Ground-space overlaps and the gap of a 4-state chain with a matrix-product ground state

On an infinite chain with the states |0⟩, |1⟩, |2⟩, |3⟩, Ω has amplitudes ⋯A(s₁)A(s₂)⋯, where
A(0) = [[0,1], [1,0]]
A(1) = [[1,1], [−1,−1]]
A(2) = [[0,1], [1,−1]]
A(3) = [[1,0], [0,1]]
In H = Σhᵢ, each h projects 2 adjacent sites on the kernel of their density matrix in Ω. Bound the bulk gap Δ.

All bounds are rounded outwards (lower ones down, upper ones up). Percentages come from the printed bounds.

The entries of A(s₁)A(s₂) give the 2-site states that occur in Ω:
(1,1): |00⟩ − |01⟩ + |02⟩ + |10⟩ + |12⟩ + |13⟩ + |20⟩ − |21⟩ + |22⟩ + |31⟩ + |33⟩
(1,2): −|01⟩ − |02⟩ + |03⟩ + |10⟩ + |13⟩ − |21⟩ − |22⟩ + |23⟩ + |30⟩ + |31⟩ + |32⟩
(2,1): |01⟩ + |03⟩ − |10⟩ − |12⟩ − |13⟩ − |20⟩ + 2|21⟩ − |22⟩ + |23⟩ + |30⟩ − |31⟩ + |32⟩
(2,2): |00⟩ + |01⟩ + |02⟩ − |10⟩ − |13⟩ + |20⟩ + 2|21⟩ + 2|22⟩ − |23⟩ − |31⟩ − |32⟩ + |33⟩
They span 4 of 16 dimensions. Products of length 1 span all 2×2 matrices and 2 sites have exactly 4 zero-energy states. So on any longer stretch those differ only by their end indices, and Ω is the infinite chain's only one.

Lower bounds. Let εₘ be the least nonzero level of m consecutive terms with open ends. Terms more than 1 apart commute, so their products are ≥ 0, and ‖h‖ ≤ 1. Squaring the block and adding its translates, as Knabe did, then gives Δ ≥ (mεₘ − 1)/(m − 1), which no length below makes positive. A semidefinite program also finds a γ for which H² − γH splits into positive m-term pieces and positive distant products, so Δ ≥ γ.
m | largest matrix | εₘ ≥ | unknowns in the program | γ | seconds
2 | 63 | 0.3895 | 67 | 0.0316 | 0.06
3 | 255 | 0.2368 | 1771 | 0.100 | 4
4 | 1023 | 0.1826 | – | not run | 1

The transfer map E(X) = ΣA(s)XA(s)ᵀ is [[2,1,1,3], [−1,0,1,−2], [−1,1,0,−2], [3,0,0,3]] on X₁₁,X₁₂,X₂₁,X₂₂. From (x + 1)(x³ − 6x² + 4x + 9) = 0 its top eigenvalue is λ = 4.764, with left eigenvector L = [[1,0.2657], [0.2657,1.098]] and right R = [[1,−1.170], [−1.170,1.701]]. The next in modulus is 2.13, so the correlation length is 1.24.

Inner products of n-site ground states are entries of Eⁿ:
E²: [[11,3,3,11], [−9,0,−1,−11], [−9,−1,0,−11], [15,3,3,18]]
E³: [[49,14,14,54], [−50,−10,−9,−58], [−50,−9,−10,−58], [78,18,18,87]]
E⁴: [[232,63,63,253], [−255,−59,−60,−286], [−255,−60,−59,−286], [381,96,96,423]]
E⁵: [[1097,295,295,1203], [−1249,−315,−314,−1385], [−1249,−314,−315,−1385], [1839,477,477,2028]]
They fix δ = ‖G_XY G_YZ − G_XYZ‖, where G projects on the zero-energy states of adjacent stretches X, Y, Z. Following Fannes, Nachtergaele and Werner, cover the chain by blocks XY of m terms, s = |X| = |Z| sites apart. Each is at least εₘ(1 − G), and those projectors add up to an operator with gap at least 1 − 2δ. Averaging over the s placements gives Δ ≥ (s/m)εₘ(1 − 2δ):
2+1+2 sites: δ ≤ 0.673, no bound
2+2+2 sites: δ ≤ 0.393, Δ ≥ (2/3)·0.2368·0.214 ≥ 0.0337
3+2+3 sites: δ ≤ 0.325, Δ ≥ (3/4)·0.1826·0.35 ≥ 0.0479
Nachtergaele's martingale method instead sorts an excitation by the leftmost site Z at which it leaves the ground space. If YZ has n sites and m terms, X is infinite and δ√n < 1, then Δ ≥ εₘ(1 − δ√n)²/m:
∞+2+1 sites: δ ≤ 0.276, δ√3 ≤ 0.479, Δ ≥ 0.3895·0.521²/2 ≥ 0.0528
∞+3+1 sites: δ ≤ 0.144, δ√4 ≤ 0.288, Δ ≥ 0.2368·0.712²/3 ≥ 0.0400
∞+4+1 sites: δ ≤ 0.0699, δ√5 ≤ 0.157, Δ ≥ 0.1826·0.843²/4 ≥ 0.0324

One site has density matrix [[0.203,0.0496,0.281,−0.162], [0.0496,0.0530,0.0910,−0.0530], [0.281,0.0910,0.534,−0.308], [−0.162,−0.0530,−0.308,0.210]]. A single mode Σₓe^(ikx)(Oₓ − ⟨O⟩)Ω is orthogonal to Ω, so Δ is at most its energy f/S, where f and S are the Fourier sums over all x of ⟨O₀†HOₓ⟩ and of the connected Cₓ = ⟨O₀†Oₓ⟩. Cₓ and S come from unrounded values. The 9 best distinct bounds from the |s⟩⟨t|, with k the best multiple of π/2 or π/3 for each O:
O | ⟨O⟩ | C₀, C₁, C₂ | f | k | S | Δ ≤
|0⟩⟨1| | 0.0496 | 0.0505, −0.0136, 0.00257 | 0.06393 − 0.01847 cos k | π | 0.08415 | 0.980
|0⟩⟨2| | 0.281 | 0.455, −0.00709, 0.00520 | 0.566 + 0.0518 cos k | π | 0.479 | 1.08
|0⟩⟨3| | −0.162 | 0.184, 0.0164, 0.00468 | 0.227 + 0.0449 cos k | 0 | 0.235 | 1.16
|1⟩⟨0| | 0.0496 | 0.201, −0.0136, 0.00257 | 0.280 + 0.0205 cos k | π | 0.235 | 1.11
|1⟩⟨1| | 0.0530 | 0.0502, −0.00281, −0.000472 | 0.06404 − 0.02355 cos k | 0 | 0.04241 | 0.955
|1⟩⟨2| | 0.0910 | 0.525, −0.000299, 0.000399 | 0.731 + 0.128 cos k | π | 0.527 | 1.15
|1⟩⟨3| | −0.0530 | 0.207, 0.00831, −0.00113 | 0.285 + 0.0667 cos k | π | 0.187 | 1.17
|2⟩⟨0| | 0.281 | 0.124, −0.00709, 0.00520 | 0.174 − 0.0110 cos k | π | 0.149 | 1.25
|2⟩⟨3| | −0.308 | 0.115, 0.0173, 0.00548 | 0.1614 + 0.02873 cos k | 0 | 0.1709 | 1.12
Optimizing a plane wave of one tensor that replaces the A's on 1, 2, 3, 4 sites (12, 48, 192, 768 parameters, 3 s) gives Δ ≤ 0.232, 0.224, 0.221, 0.219 at k = 0.

So 0.100 ≤ Δ ≤ 0.219, a width of 54% of the upper bound. Overlapping blocks reach 22% of the upper bound, and the martingale method 24%.